A stack of three layers of electrons

Fermions with the Coulomb interaction fill parallel planes, each with density 1/(πr_s²) and a neutralizing background in that plane, with no tunnelling. In Hartree units, we bound the ground-state energy per particle, ε, for d = 10, 30 and 40.

Layer | Height z | Charge | r_s | Flavours | Principal masses
1 | 0 | −1 | 30 | 6 | 1
2 | d | −1 | 15 | 1 | 0.5
3 | 2d | −1 | 15 | 1 | 2, 4

Bounds on ε are rounded outwards (lower ones down, upper ones up). Gaps and the trial's gain come from the printed numbers.

A layer with ν flavours has kinetic energy at least t = 1/(ν m r_s²), and its Fermi sea has the exchange energy −8/(3π√ν r_s), with m the masses' geometric mean and exchange reduced by the ellipse. From above, each layer is independently a sea, a polarized sea or a crystal (a polarized determinant of Gaussians on a triangular lattice). Let x be its share of the particles.

Layer | Share x | t | Exchange | Best state | Kinetic | Potential
1 | 1/9 | 0.000185 | −0.0116 | crystal | 0.00308 | −0.03426
2 | 4/9 | 0.00889 | −0.0566 | crystal | 0.01276 | −0.06289
3 | 4/9 | 0.00157 | −0.0562 | crystal | 0.00546 | −0.06939
So Σxt = 0.00467 and ε ≤ −0.0541.

From below (Onsager, Lieb–Narnhofer), smear each charge of layer i, and its background, over a ball of radius Rᵢ, and let zᵢⱼ be the layers' distances. By Newton's theorem that can only lower repulsion. The smeared energy is positive, once the self-energies 3x/(5R) are added. A sheet's potential is −2πn|z|, so unsmearing the backgrounds costs xᵢ⟨|zᵢⱼ + h − h′| − zᵢⱼ⟩/r_s,j² for each ordered pair of layers, h and h′ being heights in their balls. Within a layer that's 18xR/(35r_s²). For hollow shells 3/5 and 18/35 become 1/2 and 2/3.

d = 10 | 1 | 2 | 3
R | 16.5 | 12.8 | 13.2
R/r_s | 0.55 | 0.85 | 0.88
self-energy | 0.00404 | 0.02083 | 0.02020
own background | 0.00105 | 0.01300 | 0.01341
The overlap 2–3 (12.8 + 13.2 > 10) costs 0.00340, 1–2 (16.5 + 12.8 > 10) costs 0.00132 and 1–3 (16.5 + 13.2 > 20) costs 0.00005. So ε ≥ 0.00467 − 0.04507 − 0.02746 − 0.00477, which certifies −0.0727.

d = 30 | 1 | 2 | 3
R | 28 | 16.1 | 16.2
R/r_s | 0.93 | 1.1 | 1.1
self-energy | 0.00238 | 0.01656 | 0.01646
own background | 0.00178 | 0.01636 | 0.01646
The overlap 1–2 (28 + 16.1 > 30) costs 0.00008. The remaining overlap 2–3 costs less than 0.00001. So ε ≥ 0.00467 − 0.03540 − 0.03460 − 0.00009, which certifies −0.0655.

d = 40 | 1 | 2 | 3
R | 31.8 | 16.2 | 16.2
R/r_s | 1.1 | 1.1 | 1.1
self-energy | 0.00210 | 0.01646 | 0.01646
own background | 0.00202 | 0.01646 | 0.01646
The overlap 1–2 costs less than 0.00001. So ε ≥ 0.00467 − 0.03502 − 0.03494 − 0.00001, which certifies −0.0653.

ε ≥ | d = 10 | d = 30 | d = 40
equal shells | −0.0765 (R = 10.5) | −0.0691 (R = 13.6) | −0.0691 (R = 13.6)
unequal shells | −0.0761 | −0.0682 | −0.0681
unequal balls | −0.0727 | −0.0655 | −0.0653
best gap/0.0588, the trial's gain over Σxt | 32% | 19% | 19%